TM gap above band 3 of a hexagonal photonic crystal of round rods, with plane group p31m

Light in the plane of an infinite crystal obeys −∇²E = (2πν)² εE, for the field perpendicular to the plane, where ν is 1 over the vacuum wavelength. The cell is spanned by two unit vectors 120° apart. With centres in fractional coordinates, ε = 12 in discs of radius 0.03 centred at (0, 0.8), (0.2, 0.2) and (0.8, 0); ε = 12 in discs of radius 0.05 centred at (0, 1/3), (1/3, 0) and (2/3, 2/3); and ε = 1 elsewhere. Bound max ν₃(k) and min ν₄(k) over the Brillouin zone.

Bounds, including that on |k|, are rounded outwards (lower ones down, upper ones up). So are the percentages that bound gap/midgap, which come from the printed bounds on ν.

Wave vectors are listed in the reciprocal basis, so exp(2πi G·r) is periodic for integers G = (h, j), and |G|² = (4/3)[h² + hj + j²]. The discs fill f = 3×π×0.03²/(√3/2) ≈ 0.009795 and 3×π×0.05²/(√3/2) ≈ 0.02721 of the cell. So ε has mean 1.407 and Fourier coefficients 11 × Σ f F S, where F = 2J₁(x)/x at x = 2π|G| × radius, and S is the mean of exp(−2πi G·r) over the centres. These are the first few, with each entry calculated from unrounded values:

G | G² | x | F | S | coefficient
(1, 0) | 4/3 | 0.22, 0.36 | 0.994, 0.984 | 0.539, 0 | 0.058
(1, 1) | 4 | 0.38, 0.63 | 0.982, 0.951 | −0.064 + 0.438i, −0.5 − 0.866i | −0.149 − 0.200i
(2, 0) | 16/3 | 0.44, 0.73 | 0.976, 0.936 | −0.206, 0 | −0.022
(2, 1) | 28/3 | 0.58, 0.96 | 0.959, 0.889 | −0.436 + 0.709i, 0 | −0.045 + 0.073i
(3, 0) | 12 | 0.65, 1.09 | 0.948, 0.859 | −0.206, 1 | 0.236
(2, 2) | 16 | 0.75, 1.26 | 0.931, 0.815 | −0.436 + 0.709i, −0.5 + 0.866i | −0.166 + 0.282i
(3, 1) | 52/3 | 0.78, 1.31 | 0.925, 0.801 | −0.064 + 0.438i, 0 | −0.006 + 0.044i

Write [g] for a function's matrix in the kept plane waves. Ritz's method, with [ε], gives upper bounds. By Cauchy–Schwarz, multiplication by a positive g is at least the operator that is [1/g]⁻¹ on those waves and 0 on the rest. Apply that to g = c − ε, with a constant c > 12. The omitted waves then decouple and see ε = c. So replacing [ε] by c − [1/g]⁻¹ gives lower bounds, so long as each omitted wave has |k + G|² ≥ cν².

Symmetry and time reversal leave 1/12 of the zone, a triangle with corners Γ = (0, 0), M = (1/2, 0) and K = (1/3, 1/3). There |k| ≤ 0.667, so c = (least omitted |G| − 0.667)²/1.08², rounded down, serves up to ν = 1.08. Where a coarse search puts the edges:

waves | next G² | c | ν₃ at Γ | ν₄ at M | time
13 | 16/3 | 2.31 | ≤ 0.835, no lower bound | ≤ 0.929, no lower bound | 5 ms
43 | 52/3 | 10.4 | ≤ 0.793, no lower bound | ≤ 0.919, no lower bound | 8 ms
121 | 48 | 33.6 | [0.737, 0.768] | [0.882, 0.912] | 61 ms
349 | 388/3 | 98.2 | [0.7587, 0.7628] | [0.9028, 0.9071] | 0.95 s

With 349 waves, the symmetry points and corners have:

k | vacuum ν² | ν₃ | ν₄
Γ | 0, 4/3 (×6) | [0.758, 0.763] | [0.998, 1.006]
M | 1/3 (×2), 1 (×2) | [0.711, 0.716] | [0.902, 0.908]
K | 4/9 (×3), 16/9 (×3) | [0.550, 0.553] | [0.979, 0.986]

The quadratic form is convex in k. So on a triangle, the top Ritz value in the centre's three lowest states is greatest at a corner, and bounds ν₃ from above. Five triangles give ν₃ ≤ 0.7747:

corners | its ν there
Γ, (1/8, 0), (1/12, 1/12) | 0.7747, 0.7547, 0.7504
(1/12, 1/12), (1/4, 0), (1/6, 1/6) | 0.7543, 0.7471, 0.7023
(1/8, 0), (1/4, 0), (1/12, 1/12) | 0.7549, 0.7381, 0.7502
(1/6, 1/6), M, K | 0.7061, 0.7576, 0.5708
(1/4, 0), M, (1/6, 1/6) | 0.7437, 0.7247, 0.7087

For ν₄, take the lower-bound form, replace it by its tangent in k at the centre, and add a large penalty, of rank three, on its own three lowest states there. The least eigenvalue is then at most ν₄², and concave in k, so it's least at a corner. Five triangles give ν₄ ≥ 0.8810:

corners | its ν there
Γ, (1/4, 0), (1/6, 1/6) | 0.9600, 0.9235, 0.9312
(1/6, 1/6), (1/3, 1/12), K | 0.9408, 0.9091, 0.9671
(1/4, 0), M, (1/6, 1/6) | 0.9223, 0.8810, 0.9345
(1/3, 1/12), (5/12, 1/6), K | 0.9052, 0.9402, 0.9721
(1/3, 1/12), M, (5/12, 1/6) | 0.9182, 0.8874, 0.9313

Now bisect the worst cell repeatedly, each half keeping its parent's bound if that is better.

triangles | max ν₃ ≤ | min ν₄ ≥ | gap/midgap ≥ | time
1 + 1 | 0.8848 | 0.8658 | not proved | 0.4 s
5 + 5 | 0.7747 | 0.8810 | 12.8% | 2.3 s
20 + 20 | 0.7628 | 0.9024 | 16.7% | 9.0 s
20 + 80 | 0.7628 | 0.9028 | 16.8% | 34 s

So 0.7628 < ν < 0.9028 has no TM mode. Conversely ν₃ ≥ 0.7587 at Γ and ν₄ ≤ 0.9071 at M, which encloses both edges and limits the ratio to 17.9%. Before rounding, the cutoff's uncertainty in those two levels makes up nearly all of the enclosures' combined width. Those two Ritz states hold 70% and 27% of their electric energy where ε = 12.

TE modes fill this gap: band 3 runs from below 0.65 at K to above 1.079 at Γ.

With 151 waves and other sizes:

radius | max ν₃ | min ν₄
0.015, 0.035 | [0.856, 0.915] | [0.965, 0.980]
0.025, 0.045 | [0.768, 0.812] | [0.907, 0.940]
0.035, 0.055 | [0.696, 0.726] | [0.837, 0.876]
0.045, 0.065 | [0.635, 0.658] | [0.768, 0.802]

Raising ε anywhere lowers every frequency, so 0.812 < ν < 0.837 stays free of TM modes even if each radius errs independently by up to 0.005.